A particle in a floor plan of 15 rectangles

· · A B · · ·
C D E F G H I
J · K · · · ·
· · L · · · ·
M N O · · · ·

The columns are 1, 1, 3, 2, 1, 1 and 1 wide, and the rows, from the top, 1, 1, 1, 4 and 2 high. Bound the lowest eigenvalue λ of the continuum −∇² in the lettered region, with ψ = 0 on its walls. Is the five-point finite-difference eigenvalue a bound here?

Bounds are rounded outwards (lower ones down, upper ones up). Gaps and percentages come from the printed bounds.

Enlarging the region lowers λ, so the enclosing 10×9 box gives λ ≥ π²(1/100 + 1/81) ≥ 0.2205. Rounding it into a disc of the same area 41 also lowers it (Faber–Krahn), so λ ≥ 2.4048²π/41 ≥ 0.4431. Along a wall-to-wall chord of length ℓ, the kinetic energy is at least π²/ℓ² per unit probability. Summed over the axis-parallel chords through a point, 1/ℓ² is 1/100 + 1/81 = 181/8100 in E; 1/81 + 1/25 = 106/2025 in A and O; 1/81 + 1/9 = 10/81 in K and L; 1/100 + 1/4 = 13/50 in C and F; 1/25 + 1/4 = 29/100 in B, M and N; 1/100 + 1 = 101/100 in D, G, H and I; and no less in J. So λ ≥ 181π²/8100 ≥ 0.2205.

The inscribed 3×9 rectangle AEKLO gives λ ≤ 10π²/81 ≤ 1.219. A better trial state mixes the normalized ground states of three rectangles, each extended by zero: u₁ on AEKLO (3×9, level 1.219), u₂ on ABEF (5×2, level 2.863) and u₃ on MNO (5×2, level 2.863). Where they overlap, (∫uᵢuⱼ, ∫∇uᵢ·∇uⱼ) is (0.148, 0.0769) for u₁u₂ and u₁u₃. These are rounded to the safe side, and ψ = 50u₁ + 3u₂ + 3u₃ has ∫ψ² ≥ 2606.8 and ∫|∇ψ|² ≤ 3145.174, so λ ≤ 1.207.

Hersch's method gives each shared edge its own number p, and adds p∫ψ² over that edge to the energy on one side and −p∫ψ² on the other, which changes nothing in total. Each rectangle then separates into intervals with these Robin coefficients at their ends (∞ at walls), and λ is at least the lowest rectangle's level. The table gives each interval's two coefficients and its ground state, with rounded constants and coordinates measured within the rectangle, and adds up the exact levels, each rounded down.

rectangle | x ends: ground state | y ends: ground state | level ≥
A | (∞, 0.78): sin(0.784x) | (−0.81, ∞): sin(0.741(1−y)) | 0.615 + 0.548 = 1.163
B | (−0.78, ∞): sinh(0.686(2−x)) | (−0.39, ∞): sin(1.27(1−y)) | −0.471 + 1.622 = 1.151
C | (∞, −2.26): sinh(2.21x) | (2.97, ∞): sin(2.45(1−y)) | −4.866 + 6.010 = 1.144
D | (2.26, −2.95): cosh(2.95x + 1.0) | (∞, ∞): sin(πy) | −8.716 + 9.869 = 1.153
E | (2.95, 1.43): sin(0.791x + 0.26) | (−0.09, 0.81): cos(0.720y + 0.12) | 0.626 + 0.518 = 1.144
F | (−1.43, 2.95): sinh(1.43(2−x) + 0.53) | (∞, 0.39): sin(1.79y) | −2.036 + 3.189 = 1.153
G | (−2.95, 2.95): exp(−2.95x) | (∞, ∞): sin(πy) | −8.703 + 9.869 = 1.166
H | (−2.95, 2.97): sinh(2.95(1−x) + 2.8) | (∞, ∞): sin(πy) | −8.703 + 9.869 = 1.166
I | (−2.97, ∞): sinh(2.95(1−x)) | (∞, ∞): sin(πy) | −8.726 + 9.869 = 1.143
J | (∞, ∞): sin(πx) | (∞, −2.97): sinh(2.95y) | 9.869 − 8.726 = 1.143
K | (∞, ∞): sin(πx/3) | (−0.04, 0.09): cos(0.214y + 0.19) | 1.096 + 0.045 = 1.141
L | (∞, ∞): sin(πx/3) | (0.16, 0.04): cos(0.210y − 0.65) | 1.096 + 0.044 = 1.140
M | (∞, −1.4): sinh(1.14x) | (∞, ∞): sin(πy/2) | −1.301 + 2.467 = 1.166
N | (1.4, −1.17): sinh(1.15x + 1.2) | (∞, ∞): sin(πy/2) | −1.316 + 2.467 = 1.151
O | (1.17, ∞): sin(0.840(3−x)) | (∞, −0.16): sin(0.668y) | 0.705 + 0.445 = 1.150

Hence λ ≥ 1.140, set by L. Subdividing tightens this. Each row below uses the optimal p on its grid for the lower bound, and Rayleigh–Ritz with piecewise biquadratic functions for the upper one. Graded parts grow as 1:3:5:… from both ends.

parts per side | numbers p | functions | lower | upper | gap/upper | time
1 | 15 | 31 | 1.143 | 1.196 | 4.4% | 9 ms
2 equal | 90 | 181 | 1.151 | 1.186 | 3.0% | 20 ms
4 equal | 420 | 841 | 1.163 | 1.177 | 1.2% | 50 ms
8 equal | 1800 | 3601 | 1.1693 | 1.1754 | 0.52% | 0.2 s
8 graded | 1800 | 3601 | 1.1721 | 1.1749 | 0.24% | 0.2 s
16 graded | 7440 | 14881 | 1.17390 | 1.17468 | 0.066% | 0.9 s

The certificate's 1.140 closes 95% of the gap between Faber–Krahn's 0.4431 and the upper bound 1.17468.

On a box, the five-point Laplacian always underestimates λ. On this region it gives, in floating point:

spacing | inner points | eigenvalue | verdict
1/2 | 121 | 1.16488 | too low
1/3 | 304 | 1.17283 | too low
1/4 | 569 | 1.17486 | too high
1/6 | 1345 | 1.17569 | too high
1/8 | 2449 | 1.17570 | too high
1/12 | 5641 | 1.17549 | too high
1/16 | 10145 | 1.17530 | too high

It errs on both sides, so it is no bound of either kind.